Positive operators on two qubits: is AB + BA ≥ 0?

X, Y, Z are Pauli matrices, and a string is a product of them. Show that A and B are nonnegative, and decide whether AB + BA ≥ 0, as it would be for numbers.
  (a) A = 3 − X₂ + Z₁X₂ + X₁Z₂; B = 4 − Z₁ − 3Z₁X₂
  (b) A = 5 − X₂ − 2Z₁X₂ + 2X₁Z₂; B = 5 − 3Z₁ − Z₁X₂
  (c) A = 5 + X₂ + Z₁X₂ − 2X₁Z₂; B = 4 − Z₁ − 3Z₁X₂
  (d) A = 8 + X₂ + 3Z₁X₂ − 4X₁Z₂; B = 3 − 2Z₁ + Z₁X₂

Bounds are rounded outwards (lower ones down, upper ones up).

(a) A sum Σ aP of mutually anticommuting strings squares to Σ a², so it is at least −√(Σ a²). Splitting the terms into such groups,
  −X₂ + X₁Z₂ ≥ −√(1 + 1) = −√2
  Z₁X₂ ≥ −1
and A ≥ 2 − √2 ≥ 0.58. Likewise
  −Z₁ − 3Z₁X₂ ≥ −4 (term by term)
and B ≥ 0. If A and B commuted, that would settle it. But AB − BA = 2iY₁Z₂.

Anticommuting pairs drop out of the symmetric product: AB + BA = 18 − 8Z₁X₂ − 10X₂ − 6Y₁Y₂ + 8X₁Z₂. The question is whether M = AB + BA = 18 + 2H is nonnegative, where H = −4Z₁X₂ − 5X₂ − 3Y₁Y₂ + 4X₁Z₂.

Take the state (unnormalized, with Z = 1 on ↑):
  7|↑↑⟩ + 7|↑↓⟩ − |↓↑⟩ + |↓↓⟩ on sites 1 and 2, with ⟨X₂⟩ = 24/25, ⟨X₁Z₂⟩ = ⟨Y₁Y₂⟩ = −7/25, ⟨Z₁X₂⟩ = 1
This gives ⟨H⟩ = −4 − 5·(24/25) − 3·(−7/25) + 4·(−7/25) = −9.08. Then ⟨M⟩ = 18 + 2·(−9.08) = −0.16, so the inequality is false. M's least eigenvalue (uncertified) is about −0.198.

(b) Grouping the terms,
  −X₂ + 2X₁Z₂ ≥ −√(1 + 4) = −√5
  −2Z₁X₂ ≥ −2
and A ≥ 3 − √5 ≥ 0.76. Likewise
  −3Z₁ − Z₁X₂ ≥ −4 (term by term)
and B ≥ 1. But AB − BA = 12iY₁Z₂.

Now AB + BA = 54 − 24Z₁X₂ − 28Z₁ + 2X₂ − 4Y₁Y₂ + 20X₁Z₂. The question is whether M = AB + BA = 54 + 2H is nonnegative, where H = −12Z₁X₂ − 14Z₁ + X₂ − 2Y₁Y₂ + 10X₁Z₂.

Take the state:
  4|↑↑⟩ + 4|↑↓⟩ − |↓↑⟩ + |↓↓⟩ on sites 1 and 2, with ⟨Z₁⟩ = ⟨X₂⟩ = 15/17, ⟨X₁Z₂⟩ = ⟨Y₁Y₂⟩ = −8/17, ⟨Z₁X₂⟩ = 1
This gives ⟨H⟩ = −12 − 14·(15/17) + 15/17 − 2·(−8/17) + 10·(−8/17) = −463/17 ≤ −27.2352. Then ⟨M⟩ = 54 + 2·(−463/17) = −8/17 ≤ −0.4705, so the inequality is false. M's least eigenvalue is about −0.529.

(c) Grouping the terms,
  X₂ − 2X₁Z₂ ≥ −√(1 + 4) = −√5
  Z₁X₂ ≥ −1
and A ≥ 4 − √5 ≥ 1.76. Likewise
  −Z₁ − 3Z₁X₂ ≥ −4 (term by term)
and B ≥ 0. But AB − BA = −4iY₁Z₂.

Now AB + BA = 34 − 24Z₁X₂ − 16Z₁ + 6X₂ + 12Y₁Y₂ − 16X₁Z₂. The question is whether M = AB + BA = 34 + 2H is nonnegative, where H = −12Z₁X₂ − 8Z₁ + 3X₂ + 6Y₁Y₂ − 8X₁Z₂.

Take the state:
  5|↑↑⟩ + 5|↑↓⟩ + |↓↑⟩ − |↓↓⟩ on sites 1 and 2, with ⟨Z₁⟩ = ⟨X₂⟩ = 12/13, ⟨X₁Z₂⟩ = ⟨Y₁Y₂⟩ = 5/13, ⟨Z₁X₂⟩ = 1
This gives ⟨H⟩ = −12 − 8·(12/13) + 3·(12/13) + 6·(5/13) − 8·(5/13) = −226/13 ≤ −17.3846. Then ⟨M⟩ = 34 + 2·(−226/13) = −10/13 ≤ −0.7692, so the inequality is false. M's least eigenvalue is about −0.770.

(d) Grouping the terms,
  X₂ − 4X₁Z₂ ≥ −√(1 + 16) = −√17
  3Z₁X₂ ≥ −3
and A ≥ 5 − √17 ≥ 0.87. Likewise
  −2Z₁ + Z₁X₂ ≥ −3 (term by term)
and B ≥ 0. But AB − BA = −16iY₁Z₂.

Now AB + BA = 54 + 30Z₁X₂ − 30Z₁ − 6X₂ − 8Y₁Y₂ − 24X₁Z₂. The question is whether M = AB + BA = 54 + 2H is nonnegative, where H = 15Z₁X₂ − 15Z₁ − 3X₂ − 4Y₁Y₂ − 12X₁Z₂.

Take the state:
  3|↑↑⟩ − 3|↑↓⟩ + |↓↑⟩ + |↓↓⟩ on sites 1 and 2, with ⟨Z₁⟩ = 4/5, ⟨X₂⟩ = −4/5, ⟨X₁Z₂⟩ = 3/5, ⟨Y₁Y₂⟩ = −3/5, ⟨Z₁X₂⟩ = −1
This gives ⟨H⟩ = 15·(−1) − 15·(4/5) − 3·(−4/5) − 4·(−3/5) − 12·(3/5) = −147/5 = −29.4. Then ⟨M⟩ = 54 + 2·(−29.4) = −4.8, so the inequality is false. M's least eigenvalue is about −4.844.